Quantum Max Cut on a graph with 7 vertices and 17 edges

On 7 qubits, hᵢⱼ = (1 − SWAPᵢⱼ)/2 projects on a singlet. Bound the top eigenvalue λ of Σ hᵢⱼ over the 17 edges 1–2, 1–4, 1–5, 1–6, 2–3, 2–5, 2–7, 3–4, 3–5, 3–6, 3–7, 4–5, 4–6, 4–7, 5–6, 5–7, 6–7.

Bounds are rounded outwards (lower ones down, upper ones up). Percentages come from the printed bounds, and the share of λ that the matching achieves is rounded down.

Any state's score bounds λ from below. A maximum cut, {1,3,5,7} | {2,4,6}, misses 1–5, 3–5, 3–7, 4–6, 5–7, and scores 12/2 as a product state. Singlets on the matching 1–6, 2–7, 3–4 leave 1/4 on the other edges, and score 3 + 14/4 = 6.5.

From above, a star of d edges has Σh ≤ (d+1)/2, so the positive parts of 2⟨h⟩ − 1 form a fractional matching. Its dual, yᵢ + yⱼ ≥ 1 with y = 1/2 on every vertex, gives λ ≤ (17 + 3.5)/2 = 10.25.

Squares of Hermitian operators are nonnegative, and expand by h² = h and {hᵢⱼ, hᵢₖ} = (hᵢⱼ + hᵢₖ − hⱼₖ)/2. Images are under the 8 symmetries generated by (1 2)(3 4)(6 7) and (4 6).
  (9 − 4(h₁₂ + h₁₄ + h₁₅ + h₁₆))² = 81 − 32(h₁₂ + h₁₄ + h₁₅ + h₁₆) − 8(h₂₄ + h₂₅ + h₂₆ + h₄₅ + h₄₆ + h₅₆), weight 3, 2 images
  (9 − 4(h₁₄ + h₃₄ + h₄₅ + h₄₇) − 5h₄₆)² = 81 − 22(h₁₄ + h₃₄ + h₄₅ + h₄₇) − 25h₄₆ − 8(h₁₃ + h₁₅ + h₁₇ + h₃₅ + h₃₇ + h₅₇) − 10(h₁₆ + h₃₆ + h₅₆ + h₆₇), weight 3, 4 images
  (7 − 3(h₁₅ + h₂₅ + h₃₅ + h₄₅ + h₅₆ + h₅₇))² ≤ 49 − 10.5(h₁₅ + h₂₅ + h₃₅ + h₄₅ + h₅₆ + h₅₇) − 4.5(h₁₂ + h₁₄ + h₁₆ + h₂₃ + h₂₇ + h₃₄ + h₃₆ + h₃₇ + h₄₆ + h₄₇ + h₆₇) (non-edges dropped), weight 4
The weighted sum is ≥ 0, with constant 2×3×81 + 4×3×81 + 4×49 = 1654. Dropping non-edges, each coefficient of −h should reach 210:
  1–2: 2×3×32 + 4×4.5 = 210
  1–4, 1–6, 2–3, 2–7: 3×32 + 3×22 + 3×10 + 4×4.5 = 210
  1–5, 2–5: 3×32 + 3×3×8 + 4×10.5 = 210
  3–4, 3–6, 4–7, 6–7: 2×3×22 + 2×3×10 + 4×4.5 = 210
  3–5, 4–5, 5–6, 5–7: 3×3×8 + 3×22 + 3×10 + 4×10.5 = 210
  3–7, 4–6: 3×3×8 + 2×3×25 + 4×4.5 = 240
So λ ≤ 1654/210 < 7.8762.

Diagonalization certifies 7.49999 ≤ λ ≤ 7.50001. Measured from the lower end, the stars are 37% off and these squares 5.0%. At level k of a hierarchy, a semidefinite program finds the best sum of squares of degree-k polynomials in Paulis or swaps:
  Pauli level 1 (7 moments): λ ≤ 9.8751, 32% off
  swap level 1 (30 moments): λ ≤ 7.7006, 2.7% off
  Pauli level 2 (30 moments): λ ≤ 7.6880, 2.5% off
  swap level 2 (50 moments, 0.3 s): λ ≤ 7.50001, <0.001% off

Uncertified ⟨h⟩ at swap level 1 (in brackets, one of several top eigenstates, symmetrized), for one edge of each symmetry class: 0.68 (0.63) on 1–2, 0.61 (0.63) on 1–4, 0.30 (0.30) on 1–5, 0.60 (0.63) on 3–4, 0.36 (0.30) on 3–5, 0.07 (0.00) on 3–7. The relaxation puts 7.778 on the 21 pairs within {1…7}, where a total spin ≥ 1/2 allows (7 − 1)(7 + 3)/8 = 7.5. That constraint alone gives 7.50001, closing over 99% of the gap.

Total spin 7/2 scores 0. For each lower total spin S, the top eigenvalue, and its bound from swap level 1 with ⟨hS²⟩ = S(S+1)⟨h⟩ imposed:
  S = 5/2, irrep [6,1], dimension 7 − 1 = 6: 3.5; bound 3.501
  S = 3/2, irrep [5,2], dimension 21 − 7 = 14: 6; bound 6.001
  S = 1/2, irrep [4,3], dimension 35 − 21 = 14: 7.5; bound 7.501
Only S = 1/2 has a bound reaching λ.

By the printed squares alone, the matching achieves 6.5/7.8762 ≥ 82.5% of λ.